Thermal correlation of the spin-½ transverse-field Ising antiferromagnet on the kagome lattice at T = 5

The infinite kagome lattice has sites A, B and C in each cell (x,y). The bonds are A–B, A–B(−1,0), A–C, A–C(0,−1), B–C, B–C(1,−1) and their translates, where a bare letter means cell 0. Each site has Pauli matrices X, Y, Z, and H is the sum of XᵢXⱼ over bonds and −2 Zᵢ over sites. Bound ⟨X₁X₂⟩, where spin 1 is on A and spin 2 is on B, in any equilibrium state at temperature T = 5 that has all of H's symmetries.

Bounds are rounded outwards (lower ones down, upper ones up), and the gaps between them come from the printed numbers.

In equilibrium no local operator a can lower the free energy, which gives the energy–entropy balance ⟨a†[H,a]⟩/T ≥ ⟨a†a⟩ ln(⟨a†a⟩/⟨aa†⟩). The right side is convex, and so at least its tangent (1 + t)⟨a†a⟩ − c⟨aa†⟩ whenever c ≥ eᵗ.

Number the nearby sites 3 = B(−1,0), 4 = C, 5 = C(0,−1), 6 = A(1,0), 7 = C(1,−1). Then [H, X₁] = −4iY₁ and [H, Z₁] = −2iY₁X₂ − 2iY₁X₃ − 2iY₁X₄ − 2iY₁X₅, and so on. Symmetry, with complex conjugation, reduces the averages needed below to m₁ = ⟨X₁X₂⟩. Each inequality is scaled to whole numbers.

For a lower bound:
The positive operator (1 + X₂X₄)(1 + X₁X₄) gives 1 + 3m₁ ≥ 0.
So m₁ ≥ −1/3.

For an upper bound:
a = Z₂ has ⟨a†a⟩ = 1, ⟨aa†⟩ = 1 and ⟨a†[H,a]⟩ = −8m₁, and with t = 0, c = 1 gives −m₁ ≥ 0.
So m₁ ≤ 0.

Imposing this for every a on k connected sites, at 12 equally spaced t up to ±1.375, with stationarity and positive density matrices on k + 1 sites, is a semidefinite program. Gaps are relative to the size of the last interval's midpoint, −0.150.
k | shapes of k sites | unknown averages | m₁ ≥ | m₁ ≤ | gap | time
1 | 1 | 4 | −0.986 | 0.003 | 659% | 0.1 s
2 | 1 | 23 | −0.334 | −0.075 | 173% | 0.2 s
3 | 3 | 139 | −0.200 | −0.100 | 67% | 4 s

At k = 3, the range is [−0.334, 0.849] without the balance inequalities, [−0.282, −0.100] with only the negative t, [−0.202, −0.084] with only the positive t, and [−0.206, −0.092] with four t up to ±1.125. Leaving out stationarity gives [−0.210, −0.089]. At other temperatures, with the t spaced to suit, it is [−0.054, −0.041] at T = 20, [−0.112, −0.069] at T = 10, [−0.258, −0.125] at T = 5/2 and [−0.253, −0.130] at T = 5/4.